Bosons at fillings 1, 2 and 20 of the lowest Landau level, above a metal gate and a contact force

Spinless bosons on the infinite plane are confined to the lowest Landau level, with ν particles per flux quantum. Lengths are in magnetic lengths. A metal plane at distance 6 gives each charge an opposite image. The pair potential is v(r) = 2 × (1/r − 1/√(r² + 144)), with transform v̂(k) = 2 × 2π(1 − exp(−12k))/k. A contact force adds the pseudopotential V₀ = 1. We bound ε, the least interaction energy per particle less the uniform mean field, in this projected model.

Bounds are rounded outwards: lower ones and their terms down, and upper ones (the trial states' energies) up. Gaps and percentages come from the printed numbers.

The guiding centres Rⱼ have a structure factor s = ⟨|Σⱼ exp(ik·Rⱼ)|²⟩/N ≥ 0, averaged over angles and without the mean density's peak. Write x = k² and [f] = ∫s f exp(−x/2) dx. A particle has on average aₘ = 2ν − 2(−1)ᵐ + [Lₘ] ≥ 0 partners of relative angular momentum m, with Laguerre's Lₘ(x). The statistics make aₘ = 0 for odd m. With U = 1 + v̂/(4π), ε = ε₀ + [U]/2, where ε₀ = −½∫U exp(−x/2) dx = −2.171, rounded down. Since s ≥ 0, any W ≤ U has [W] ≤ [U]. A certificate is a W whose moment the constraints bound from below. Interval arithmetic proves each inequality for all x > 0.

ν = 1.
W = −0.248L₁ + 0.034L₃ = −0.214 + 0.146x + 0.102x²/2 − 0.034x³/6 ≤ U

x | 0.5 | 1 | 2 | 4 | 7.4 | 10 | 15
U | 2.414 | 2.000 | 1.707 | 1.500 | 1.368 | 1.316 | 1.258
W | −0.129 | −0.023 | 0.237 | 0.823 | 1.363 | 0.679 | −5.674

So [W] = 0.428 + 0.428ν, and ε ≥ −2.171 + 0.428 = −1.743.

ν = 2. Use the same certificate.

So [W] = 0.428 + 0.428ν, and ε ≥ −2.171 + 0.642 = −1.529.

ν = 20. Use the same certificate.

So [W] = 0.428 + 0.428ν, and ε ≥ −2.171 + 4.494 = 2.323.

From above, a condensate with one vortex in each cell of area 2π has ε = νΣU(G²) exp(−G²/2), over nonzero reciprocal vectors. The triangular lattice's first shells, of six each, have G² = 4π/√3 times 1, 3 and 4, where U = 1.371, 1.214 and 1.186. The table sums all shells, unrounded.

State | ν = 1 | ν = 2 | ν = 20
triangular vortex lattice | 0.22 | 0.44 | 4.38
square vortex lattice | 0.26 | 0.51 | 5.03

Optimized lower bounds follow, first from the pair constraints up to a given m, and last with one group of them left out.

Constraints | ν = 1 | ν = 2 | ν = 20 | Time
s ≥ 0 alone | −2.18 | −2.18 | −2.18 | –
m ≤ 1 | −2.18 | −2.18 | −2.18 | 0.01 s
m ≤ 3 | −1.75 | −1.53 | 2.33 | 0.03 s
m ≤ 5 | −1.69 | −1.48 | 2.45 | 0.03 s
m ≤ 7 | −1.69 | −1.48 | 2.45 | 0.06 s
m ≤ 11 | −1.68 | −1.46 | 2.47 | 0.06 s
m ≤ 15 | −1.68 | −1.46 | 2.47 | 0.1 s
m ≤ 19 | −1.68 | −1.46 | 2.47 | 0.09 s
m ≤ 19 without the statistics' zeros | −2.18 | −2.18 | −2.18 | –
m ≤ 19 without aₘ ≥ 0 | −1.74 | −1.52 | 2.42 | –

With gaps relative to |ε₀|:
At ν = 1, −1.68 ≤ ε ≤ 0.22 (88%).
At ν = 2, −1.46 ≤ ε ≤ 0.44 (88%).
At ν = 20, 2.47 ≤ ε ≤ 4.38 (88%).

The first amplitudes at the relaxations' optima are uncertified, and 0 means under 0.0005.

m | 0 | 2 | 4 | 6
pseudopotential Vₘ | 2.61 | 0.504 | 0.328 | 0.247
ν = 1: aₘ with pair constraints | 0.72 | 7.38 | 0 | 4.36
in the best trial state | 2.32 | 6.13 | 0 | 8.57
ν = 2: aₘ with pair constraints | 3.03 | 13.55 | 0 | 12.36
in the best trial state | 4.64 | 12.26 | 0 | 17.14
ν = 20: aₘ with pair constraints | 44.77 | 123.97 | 0 | 165.88
in the best trial state | 46.38 | 122.63 | 0 | 171.42